A lower bound worked in full for methyl vinyl ketone (C₄H₆O), (4e, 4o)

The model geometry is Cs, with these bond lengths in Å: C1–C2 1.33; C2–C3 1.48; C3–C4 1.51; C3–O 1.21; C1–H1 1.08; C1–H2 1.08; C2–H3 1.08; C4–H4 1.09; C4–H5, C4–H6 1.09. Angles: C3–C2–C1 121°, C4–C3–C2 114°, O–C3–C2 123°, H3–C2–C1 122°, H1–C1–C2 120°, H2–C1–C2 123°, H4–C4–C3 110°, H5–C4–C3 110°. Dihedrals: H5–C4–C3–C2 59°, C4–C3–C2–C1 180°, O–C3–C2–C1 0°, C3–C2–C1–H1 0°, H2–C1–C2–C3 180°, H4–C4–C3–C2 180°, H3–C2–C1–H1 180°. H is the Coulomb Hamiltonian of 4 electrons in the 4 natural orbitals of a ¹A′ CASSCF/def2-SVP solution, with 17 inner orbitals (15 a′, 2 a″) kept full.

Orbitals (Cs labels; main atomic weights):
1 (a′): σ(C2–C3); C2 2p 39%, C3 2p 33%
2 (a″): π(C3–O); O 2p 65%, C3 2p 32%
3 (a″): π*(C3–O); C3 2p 58%, O 2p 34%
4 (a′): σ*(C2–C3); C2 2p 29%, C3 2p 26%, C3 2s 20%

With E_pq = Σ_σ a†_pσ a_qσ, and leaving out the constant energy of the nuclei and inner orbitals, H = Σ h_pq E_pq + ½ Σ (pq|rs)(E_pq E_rs − δ_qr E_ps). The integrals below, rounded to whole millihartrees (mEh), define this finite model, whose lower bounds say nothing about the continuum. Those not related to them by permutation symmetry are zero.
h₁₁ = −2133, h₂₂ = −1789, h₃₃ = −1443, h₄₄ = −1137, h₁₄ = −157, h₂₃ = 20
(11|11) = 711, (22|22) = 580, (33|33) = 561, (44|44) = 747, (11|22) = 353, (11|33) = 409, (11|44) = 702, (22|33) = 548, (22|44) = 370, (33|44) = 431
(12|12) = 10, (13|13) = 22, (14|14) = 172, (23|23) = 174, (24|24) = 9, (34|34) = 21
(11|14) = 14, (11|23) = −81, (12|13) = −14, (12|24) = 8, (12|34) = −13, (13|24) = −12, (13|34) = 20, (14|22) = 75, (14|23) = −27, (14|33) = 94, (14|44) = 22, (22|23) = 116, (23|33) = 66, (23|44) = −87, (24|34) = −13

Enclose its lowest singlet energy E by a trial state and a certificate short enough to check.

Energy bounds are rounded outwards (lower ones down, upper ones up), and floors on eigenvalues and the certificate's constant are rounded down. Gaps come from the printed energies.

The determinant Φ with occupations |2200⟩ has E₀ = 2h₁₁ + 2h₂₂ + (11|11) + (22|22) + 4(11|22) − 2(12|12) = −5161. These orthogonal functions have its spin:
E₃₂²Φ/2, with coupling to Φ (23|23) = 174, lies −2h₂₂ + 2h₃₃ − (22|22) + (33|33) − 4(11|22) + 4(11|33) + 2(12|12) − 2(13|13) = 873 above it
E₄₁²Φ/2, with coupling to Φ (14|14) = 172, lies −2h₁₁ + 2h₄₄ − (11|11) + (44|44) − 4(11|22) + 4(22|44) + 2(12|12) − 2(24|24) = 2098 above it
On Φ and these, H − E₀ has the lower triangle [0; 174, 873; 172, 0, 2098]. The coefficients 1, −0.19, −0.08 give E ≤ −5161 − 48.6975/1.0425 ≤ −5207.71. Full CI, which is numerically exact, gives E ≤ −5209.753, so the correlation energy E₀ − E is 48.753 mEh.

On 4 electrons, H is a sum over pairs of K = (h + h′)/3 + v, where h and h′ act on the pair's two electrons and v is their repulsion. A singlet has on average 3 singlet and 3 triplet pairs. Each costs at least K's lowest eigenvalue for its spin (the D condition). The normalized pair 11 has 2×(−2133)/3 + 711 = −711.0, and 12 has (−2133 − 1789)/3 + 353 ± 10. Here are K's blocks, as rounded lower triangles, each with a floor on its eigenvalues that was proved by exact elimination.
Singlet 11, 14, 22, 23, 33, 44: [−711.0; −54.2, −216.0; 10.0, 11.3, −612.7; −19.8, −25.0, 173.5, −355.3; 22.0, 28.3, 174.0, 102.8, −401.0; 172.0, −42.9, 9.0, −18.4, 21.0, −11.0] ≥ −759.2
Singlet 12, 13, 24, 34: [−944.3; −88.3, −761.0; 30.7, −40.0, −596.3; −39.0, 61.7, −93.3, −408.0] ≥ −980.7
Triplet 12, 13, 24, 34: [−964.3; −60.3, −805.0; −14.7, 14.0, −614.3; 15.0, −21.7, −67.3, −450.0] ≥ −985.0
Triplet 14, 23: [−560.0; −1.0, −703.3] ≥ −703.4
So E ≥ −3×980.7 − 3×985.0 = −5897.1, a gap of 1410% of the correlation energy.

Holes give the Q condition. The full shell has the Fock elements F₁₁ = −2133 + 711 + 2×353 − 10 + 2×409 − 22 + 2×702 − 172 = 1302, F₂₂ = −1789 + 580 + 2×353 − 10 + 2×548 − 174 + 2×370 − 9 = 1140, F₃₃ = −1443 + 561 + 2×409 − 22 + 2×548 − 174 + 2×431 − 21 = 1677, F₄₄ = −1137 + 747 + 2×702 − 172 + 2×370 − 9 + 2×431 − 21 = 2414, F₁₄ = 189 and F₂₃ = −107, and the energy tr(h + F) = 31. Its 4 holes have −F for h and the same repulsion, and form 3 singlet and 3 triplet pairs.
Singlet 11, 14, 22, 23, 33, 44: [−157.0; −69.3, −364.7; 10.0, 11.3, −180.0; −19.8, −25.0, 214.5, −217.0; 22.0, 28.3, 174.0, 143.8, −557.0; 172.0, −58.0, 9.0, −18.4, 21.0, −862.3] ≥ −907.0
Singlet 12, 13, 24, 34: [−451.0; −59.3, −562.0; 20.0, −40.0, −805.7; −39.0, 51.0, −64.3, −911.7] ≥ −945.5
Triplet 12, 13, 24, 34: [−471.0; −31.3, −606.0; −4.0, 14.0, −823.7; 15.0, −11.0, −38.3, −953.7] ≥ −964.7
Triplet 14, 23: [−708.7; −1.0, −565.0] ≥ −708.8
So E ≥ 31 − 3×945.5 − 3×964.7 = −5699.6, a gap of 1005%.

Subtracting squares first does better. Let γ_pq = ⟨E_pq⟩ and Γ_pq,rs = Σ_στ ⟨a†_pσ a†_qτ a_sτ a_rσ⟩ = Γ_qp,sr = Γ_rs,pq in a real state, so that ⟨H⟩ = Σ h_pq γ_pq + ½ Σ (pr|qs) Γ_pq,rs. ‖B‖² is ⟨B†B⟩ summed over any spin components, P†_pq = a†_p↑a†_q↓ + a†_q↑a†_p↓ (one term if p = q), and σ_pq = a†_p σ a_q with Pauli's matrices.
s₁ = ‖P†₂₂ + 0.54P†₂₃ + 0.19P†₃₃‖² = 1.6193 − 1.2916γ₂₂ − 0.3277γ₃₃ − 1.2852γ₂₃ + 0.5Γ₂₂,₂₂ + 0.2916Γ₂₃,₂₃ + 0.2916Γ₂₃,₃₂ + 0.01805Γ₃₃,₃₃ + 1.08Γ₂₂,₂₃ + 0.19Γ₂₂,₃₃ + 0.2052Γ₂₃,₃₃
s₂ = ‖P†₁₁ + 0.09P†₄₄ + 0.02P†₃₃ + 0.01P†₂₂‖² = 1.0086 − γ₁₁ − 0.0001γ₂₂ − 0.0004γ₃₃ − 0.0081γ₄₄ + 0.5Γ₁₁,₁₁ + 0.00005Γ₂₂,₂₂ + 0.0002Γ₃₃,₃₃ + 0.00405Γ₄₄,₄₄ + 0.01Γ₁₁,₂₂ + 0.02Γ₁₁,₃₃ + 0.09Γ₁₁,₄₄ + 0.0002Γ₂₂,₃₃ + 0.0009Γ₂₂,₄₄ + 0.0018Γ₃₃,₄₄
s₃ = ‖σ₁₁ − 0.29σ₃₃ + 0.26σ₁₄ − 0.02σ₄₁‖² = 3.0012γ₁₁ + 0.2523γ₃₃ + 0.2028γ₄₄ + 1.56γ₁₄ − 3Γ₁₁,₁₁ + 0.58Γ₁₃,₁₃ + 1.16Γ₁₃,₃₁ − 0.136Γ₁₄,₁₄ − 0.068Γ₁₄,₄₁ − 0.2523Γ₃₃,₃₃ − 1.44Γ₁₁,₁₄ + 0.0312Γ₁₁,₄₄ + 0.2784Γ₁₃,₃₄ + 0.1392Γ₁₃,₄₃
s₄ = ‖E₁₂ − 0.16E₄₃ − 0.15E₁₃‖² = γ₂₂ + 0.0481γ₃₃ − 0.3γ₂₃ + Γ₁₂,₂₁ + 0.0225Γ₁₃,₃₁ + 0.0256Γ₃₄,₄₃ − 0.3Γ₁₂,₃₁ − 0.32Γ₁₃,₂₄ + 0.048Γ₁₃,₃₄
s₅ = ‖E₁₄ − 0.18E₂₃ + 0.1E₄₁ − 0.07E₃₂‖² = 0.01γ₁₁ + 0.0049γ₂₂ + 0.0324γ₃₃ + γ₄₄ + 1.01Γ₁₄,₄₁ + 0.0373Γ₂₃,₃₂ + 0.2Γ₁₁,₄₄ − 0.176Γ₁₂,₄₃ − 0.374Γ₁₃,₄₂ + 0.0252Γ₂₂,₃₃
s₆ = ‖E₂₃ + 0.2E₁₄ + 0.19E₃₂ − 0.01E₄₁‖² = 0.0001γ₁₁ + 0.0361γ₂₂ + γ₃₃ + 0.04γ₄₄ + 0.0401Γ₁₄,₄₁ + 1.0361Γ₂₃,₃₂ − 0.004Γ₁₁,₄₄ + 0.056Γ₁₂,₄₃ + 0.3962Γ₁₃,₄₂ + 0.38Γ₂₂,₃₃
s₇ = ‖P†₂₃ − 0.28P†₁₁‖² = 2.0784 − 0.0784γ₁₁ − γ₂₂ − γ₃₃ + 0.0392Γ₁₁,₁₁ + Γ₂₃,₂₃ + Γ₂₃,₃₂ − 0.56Γ₁₁,₂₃
s₈ = ‖E₂₄ + 0.16E₂₁ − 0.07E₃₁‖² = 0.0305γ₁₁ + γ₄₄ + 0.32γ₁₄ + 0.0256Γ₁₂,₂₁ + 0.0049Γ₁₃,₃₁ + Γ₂₄,₄₂ + 0.32Γ₁₂,₂₄ − 0.0224Γ₁₂,₃₁ − 0.14Γ₁₂,₃₄
s₉ = ‖σ₁₄ + 0.96σ₃₃ − 0.09σ₄₁ + 0.02σ₁₁‖² = 0.0255γ₁₁ + 2.7648γ₃₃ + 3γ₄₄ + 0.12γ₁₄ − 0.0012Γ₁₁,₁₁ − 0.0384Γ₁₃,₁₃ − 0.0768Γ₁₃,₃₁ − 2.0162Γ₁₄,₁₄ − 1.0081Γ₁₄,₄₁ − 2.7648Γ₃₃,₃₃ − 0.1092Γ₁₁,₁₄ + 0.54Γ₁₁,₄₄ − 3.4944Γ₁₃,₃₄ − 1.7472Γ₁₃,₄₃

In ⟨H⟩ − 322s₁ − 846s₂ − 77s₃ − 78.9s₄ − 239s₅ − 93s₆ − 50.8s₇ − 49.3s₈ − 5s₉, these coefficients change:
constant: −1.6193×322 − 1.0086×846 − 2.0784×50.8 ≥ −1480.28
γ₁₁: −2133 + 846 − 3.0012×77 − 0.01×239 − 0.0001×93 + 0.0784×50.8 − 0.0305×49.3 − 0.0255×5 ≈ −1518.14
γ₂₂: −1789 + 1.2916×322 + 0.0001×846 − 78.9 − 0.0049×239 − 0.0361×93 + 50.8 ≈ −1405.65
γ₃₃: −1443 + 0.3277×322 + 0.0004×846 − 0.2523×77 − 0.0481×78.9 − 0.0324×239 − 93 + 50.8 − 2.7648×5 ≈ −1424.13
γ₄₄: −1137 + 0.0081×846 − 0.2028×77 − 239 − 0.04×93 − 49.3 − 3×5 ≈ −1452.78
γ₁₄: −314 − 1.56×77 − 0.32×49.3 − 0.12×5 ≈ −450.5
γ₂₃: 40 + 1.2852×322 + 0.3×78.9 ≈ 477.5
Γ₁₁,₁₁: 355.5 − 0.5×846 + 3×77 − 0.0392×50.8 + 0.0012×5 ≈ 161.51
Γ₁₂,₂₁: 10 − 78.9 − 0.0256×49.3 ≈ −70.16
Γ₁₃,₁₃: 409 − 0.58×77 + 0.0384×5 ≈ 364.53
Γ₁₃,₃₁: 22 − 1.16×77 − 0.0225×78.9 − 0.0049×49.3 + 0.0768×5 ≈ −68.95
Γ₁₄,₁₄: 702 + 0.136×77 + 2.0162×5 ≈ 722.55
Γ₁₄,₄₁: 172 + 0.068×77 − 1.01×239 − 0.0401×93 + 1.0081×5 ≈ −62.84
Γ₂₂,₂₂: 290 − 0.5×322 − 0.00005×846 ≈ 128.96
Γ₂₃,₂₃: 548 − 0.2916×322 − 50.8 ≈ 403.3
Γ₂₃,₃₂: 174 − 0.2916×322 − 0.0373×239 − 1.0361×93 − 50.8 ≈ −75.97
Γ₂₄,₄₂: 9 − 49.3 = −40.3
Γ₃₃,₃₃: 280.5 − 0.01805×322 − 0.0002×846 + 0.2523×77 + 2.7648×5 ≈ 307.77
Γ₃₄,₄₃: 21 − 0.0256×78.9 ≈ 18.98
Γ₄₄,₄₄: 373.5 − 0.00405×846 ≈ 370.07
Γ₁₁,₁₄: 28 + 1.44×77 + 0.1092×5 ≈ 139.43
Γ₁₁,₂₂: 10 − 0.01×846 = 1.54
Γ₁₁,₂₃: −28 + 0.56×50.8 ≈ 0.45
Γ₁₁,₃₃: 22 − 0.02×846 = 5.08
Γ₁₁,₄₄: 172 − 0.09×846 − 0.0312×77 − 0.2×239 + 0.004×93 − 0.54×5 ≈ 43.33
Γ₁₂,₂₄: 16 − 0.32×49.3 ≈ 0.22
Γ₁₂,₃₁: −28 + 0.3×78.9 + 0.0224×49.3 ≈ −3.23
Γ₁₂,₃₄: −24 + 0.14×49.3 ≈ −17.1
Γ₁₂,₄₃: −54 + 0.176×239 − 0.056×93 ≈ −17.14
Γ₁₃,₂₄: −26 + 0.32×78.9 ≈ −0.75
Γ₁₃,₃₄: 40 − 0.2784×77 − 0.048×78.9 + 3.4944×5 ≈ 32.25
Γ₁₃,₄₂: −54 + 0.374×239 − 0.3962×93 ≈ −1.46
Γ₁₃,₄₃: 188 − 0.1392×77 + 1.7472×5 ≈ 186.02
Γ₂₂,₂₃: 232 − 1.08×322 = −115.76
Γ₂₂,₃₃: 174 − 0.19×322 − 0.0002×846 − 0.0252×239 − 0.38×93 ≈ 71.29
Γ₂₂,₄₄: 9 − 0.0009×846 ≈ 8.24
Γ₂₃,₃₃: 132 − 0.2052×322 ≈ 65.93
Γ₃₃,₄₄: 21 − 0.0018×846 ≈ 19.48
Sharing each, unrounded, among its equal moments gives new integrals, and a new K.
Singlet 11, 14, 22, 23, 33, 44: [−689.06; −7.59, −330.60; 1.54, 11.31, −679.18; 0.32, −25.00, 30.69, −615.92; 5.08, 28.28, 71.29, 159.17, −333.88; 43.33, −75.07, 8.24, −18.38, 19.48, −228.37] ≥ −693.54
Singlet 12, 13, 24, 34: [−691.76; −3.03, −685.18; 0.03, −1.11, −623.11; −17.12, 34.05, −20.42, −508.99] ≥ −693.43
Triplet 12, 13, 24, 34: [−551.43; 0.20, −547.27; 0.19, 0.35, −542.51; 0.02, −1.80, 5.58, −546.95] ≥ −551.45
Triplet 14, 23: [−204.91; −1.00, −463.99] ≥ −464.00
So E ≥ −1480.28 − 3×693.54 − 3×551.45 = −5215.25, a gap of 11%, and with the short trial state −5215.25 ≤ E ≤ −5207.71.

What each square buys, with the weights optimized afresh each time:
square | E ≥ with those up to it | E ≥ with all but it
s₁ | −5413 | −5434
s₂ | −5355.5 | −5397.2
s₃ | −5286.7 | −5330.6
s₄ | −5235.8 | −5277.5
s₅ | −5226.4 | −5232.1
s₆ | −5222.2 | −5218.5
s₇ | −5221.6 | −5221.2
s₈ | −5215.6 | −5220.7
s₉ | −5215.0 | −5215.6

A semidefinite program over all squares of aa, a†a† and a†a (DQG) certifies −5211.119 (a gap of 2.8%, in 0.03 s). Adding T1 and T2′, the sums of two squares of cubic operators whose three-electron terms cancel, gives −5209.754 (within 0.002 mEh).